Anticommuting sets for a compass model on two tetrahedra that share a corner

Each site has a spin ½ with Pauli matrices X, Y, Z, and a string is a product of these. Enclose the lowest eigenvalue E₀ of
  (a) H = −Y₁Y₂ − X₁X₃ − X₁X₄ − Z₂Z₃ − X₂X₄ − Y₃Y₄ − Y₄Y₅ − Z₄Z₆ − X₄X₇ − X₅X₆ − Z₅Z₇ − Y₆Y₇
  (b) H = −Y₁Y₂ − X₁X₃ − Z₁Z₄ − X₂X₃ − X₂X₄ − Z₃Z₄ − Y₄Y₅ − X₄X₆ − Y₄Y₇ − Z₅Z₆ − X₅X₇ − Z₆Z₇

Bounds are rounded outwards (lower ones down, upper ones up). Percentages come from the rounded numbers as printed.

(a) Giving each term its own lowest eigenvalue, E₀ ≥ −12. These terms anticommute:
  Y₁Y₂ with X₁X₃, X₁X₄, Z₂Z₃, X₂X₄
  X₁X₃ with Z₂Z₃, Y₃Y₄
  X₁X₄ with Y₃Y₄, Y₄Y₅, Z₄Z₆
  Z₂Z₃ with X₂X₄, Y₃Y₄
  X₂X₄ with Y₃Y₄, Y₄Y₅, Z₄Z₆
  Y₃Y₄ with Z₄Z₆, X₄X₇
  Y₄Y₅ with Z₄Z₆, X₄X₇, X₅X₆, Z₅Z₇
  Z₄Z₆ with X₄X₇, X₅X₆, Y₆Y₇
  X₄X₇ with Z₅Z₇, Y₆Y₇
  X₅X₆ with Z₅Z₇, Y₆Y₇
  Z₅Z₇ with Y₆Y₇
A sum Σ aP of mutually anticommuting strings squares to Σ a², so it is at least −√(Σ a²). Splitting the terms into such groups,
  −Y₁Y₂ − X₁X₃ ≥ −√(1 + 1) = −√2
  −Z₂Z₃ − X₂X₄ − Y₃Y₄ ≥ −√(1 + 1 + 1) = −√3
  −Y₄Y₅ − X₅X₆ − Z₅Z₇ ≥ −√(1 + 1 + 1) = −√3
  −Z₄Z₆ − X₄X₇ − Y₆Y₇ ≥ −√(1 + 1 + 1) = −√3
  −X₁X₄ ≥ −1
and E₀ ≥ −1 − √2 − 3√3 ≥ −7.6104.

Putting a = ⟨P⟩ gives Σ⟨P⟩² ≤ 1 on any such set. These inequalities can be added with weights, even where the sets overlap. The weighted sets
  4 × {Y₁Y₂, X₁X₃, Z₂Z₃}
  1 × {Y₁Y₂, Z₂Z₃, X₂X₄}
  2 × {Z₂Z₃, X₂X₄, Y₃Y₄}
  1 × {X₁X₄, Y₃Y₄, Z₄Z₆}
  3 × {X₁X₄, Y₄Y₅, Z₄Z₆}
  1 × {X₂X₄, Y₃Y₄, Z₄Z₆}
  1 × {Y₃Y₄, Z₄Z₆, X₄X₇}
  2 × {Y₄Y₅, X₄X₇, Z₅Z₇}
  4 × {X₅X₆, Z₅Z₇, Y₆Y₇}
  1 × {X₄X₇, Z₅Z₇, Y₆Y₇}
add up to 5⟨Y₁Y₂⟩² + 4⟨X₁X₃⟩² + 4⟨X₁X₄⟩² + 7⟨Z₂Z₃⟩² + 4⟨X₂X₄⟩² + 5⟨Y₃Y₄⟩² + 5⟨Y₄Y₅⟩² + 6⟨Z₄Z₆⟩² + 4⟨X₄X₇⟩² + 4⟨X₅X₆⟩² + 7⟨Z₅Z₇⟩² + 5⟨Y₆Y₇⟩² ≤ 20. By Cauchy–Schwarz, with each squared coupling divided by its coefficient in that sum,
  ⟨H⟩² ≤ 20·(1/5 + 1/4 + 1/4 + 1/7 + 1/4 + 1/5 + 1/5 + 1/6 + 1/4 + 1/4 + 1/7 + 1/5) = 1051/21,
so E₀ ≥ −7.0745.

For an upper bound, take these blocks side by side (unnormalized, with Z = 1 on ↑):
  |↑⟩ + |↓⟩ on site 1, with ⟨X₁⟩ = 1, ⟨Y₁⟩ = 0
  5|↑↑↑⟩ + 6|↑↑↓⟩ + 4|↑↓↑⟩ + 3|↑↓↓⟩ + 3|↓↑↑⟩ + 4|↓↑↓⟩ + 6|↓↓↑⟩ + 5|↓↓↓⟩ on sites 2, 3 and 4, with ⟨Y₂⟩ = ⟨Y₄⟩ = ⟨Z₄⟩ = 0, ⟨X₃⟩ = ⟨X₂X₄⟩ = 38/43, ⟨X₄⟩ = 42/43, ⟨Z₂Z₃⟩ = 18/43, ⟨Y₃Y₄⟩ = 9/43
  7|↑↑↑⟩ + 4|↑↑↓⟩ − 2|↑↓↓⟩ − 2|↓↑↑⟩ + 4|↓↓↑⟩ + 7|↓↓↓⟩ on sites 5, 6 and 7, with ⟨Y₅⟩ = ⟨Z₆⟩ = 0, ⟨X₇⟩ = ⟨X₅X₆⟩ = 56/69, ⟨Z₅Z₇⟩ = 29/69, ⟨Y₆Y₇⟩ = 28/69
A term's mean is the product of its parts' means in the blocks. This gives ⟨H⟩ = −38/43 − 42/43 − 18/43 − 38/43 − 9/43 − (42/43)·(56/69) − 56/69 − 29/69 − 28/69 ≤ −5.8024.

Hence −7.0745 ≤ E₀ ≤ −5.8024, a gap of 22% of the trial energy's depth below the spectrum's mean (at 0). Numerically (uncertified) E₀ ≈ −6.3800, so the lower bound has 55% of the slack.

(b) Term by term, E₀ ≥ −12. These terms anticommute:
  Y₁Y₂ with X₁X₃, Z₁Z₄, X₂X₃, X₂X₄
  X₁X₃ with Z₁Z₄, Z₃Z₄
  Z₁Z₄ with X₂X₄, Y₄Y₅, X₄X₆, Y₄Y₇
  X₂X₃ with Z₃Z₄
  X₂X₄ with Z₃Z₄, Y₄Y₅, Y₄Y₇
  Z₃Z₄ with Y₄Y₅, X₄X₆, Y₄Y₇
  Y₄Y₅ with X₄X₆, Z₅Z₆, X₅X₇
  X₄X₆ with Y₄Y₇, Z₅Z₆, Z₆Z₇
  Y₄Y₇ with X₅X₇, Z₆Z₇
  Z₅Z₆ with X₅X₇
  X₅X₇ with Z₆Z₇
Grouping the terms,
  −Y₁Y₂ − X₁X₃ − Z₁Z₄ ≥ −√(1 + 1 + 1) = −√3
  −X₂X₄ − Z₃Z₄ ≥ −√(1 + 1) = −√2
  −Y₄Y₅ − Z₅Z₆ − X₅X₇ ≥ −√(1 + 1 + 1) = −√3
  −X₄X₆ − Z₆Z₇ − Y₄Y₇ ≥ −√(1 + 1 + 1) = −√3
  −X₂X₃ ≥ −1
and E₀ ≥ −1 − √2 − 3√3 ≥ −7.6104.

The weighted sets
  3 × {Y₁Y₂, X₁X₃, Z₁Z₄}
  1 × {Y₁Y₂, Z₁Z₄, X₂X₄}
  2 × {X₂X₃, Z₃Z₄}
  1 × {X₂X₄, Z₃Z₄, Y₄Y₅}
  3 × {Y₄Y₅, X₄X₆, Z₅Z₆}
  1 × {X₂X₄, Z₃Z₄, Y₄Y₇}
  3 × {Y₄Y₇, X₅X₇, Z₆Z₇}
add up to 4⟨Y₁Y₂⟩² + 3⟨X₁X₃⟩² + 4⟨Z₁Z₄⟩² + 2⟨X₂X₃⟩² + 3⟨X₂X₄⟩² + 4⟨Z₃Z₄⟩² + 4⟨Y₄Y₅⟩² + 3⟨X₄X₆⟩² + 4⟨Y₄Y₇⟩² + 3⟨Z₅Z₆⟩² + 3⟨X₅X₇⟩² + 3⟨Z₆Z₇⟩² ≤ 14. By Cauchy–Schwarz,
  ⟨H⟩² ≤ 14·(1/4 + 1/3 + 1/4 + 1/2 + 1/3 + 1/4 + 1/4 + 1/3 + 1/4 + 1/3 + 1/3 + 1/3) = 105/2,
so E₀ ≥ −√210/2 ≥ −7.2457.

For an upper bound, take these blocks side by side:
  |↑⟩ − |↓⟩ on site 1, with ⟨X₁⟩ = −1, ⟨Y₁⟩ = ⟨Z₁⟩ = 0
  4|↑↑↑⟩ − 3|↑↑↓⟩ − 3|↑↓↑⟩ + 4|↑↓↓⟩ − 4|↓↑↑⟩ + 3|↓↑↓⟩ + 3|↓↓↑⟩ − 4|↓↓↓⟩ on sites 2, 3 and 4, with ⟨Y₂⟩ = ⟨Y₄⟩ = ⟨Z₄⟩ = 0, ⟨X₃⟩ = ⟨X₄⟩ = −24/25, ⟨X₂X₃⟩ = ⟨X₂X₄⟩ = 24/25, ⟨Z₃Z₄⟩ = 7/25
  5|↑↑↑⟩ − 2|↑↓↑⟩ + 2|↓↑↓⟩ − 5|↓↓↓⟩ on sites 5, 6 and 7, with ⟨Y₅⟩ = ⟨Y₇⟩ = 0, ⟨X₆⟩ = −20/29, ⟨X₅X₇⟩ = 20/29, ⟨Z₅Z₆⟩ = ⟨Z₆Z₇⟩ = 21/29
This gives ⟨H⟩ = −(−1)·(−24/25) − 24/25 − 24/25 − 7/25 − (−24/25)·(−20/29) − 21/29 − 20/29 − 21/29 = −5.96.

Hence −7.2457 ≤ E₀ ≤ −5.96, a gap of 22% of the trial energy's depth below the spectrum's mean (at 0). Numerically E₀ ≈ −6.6176, so the upper bound has 51% of the slack.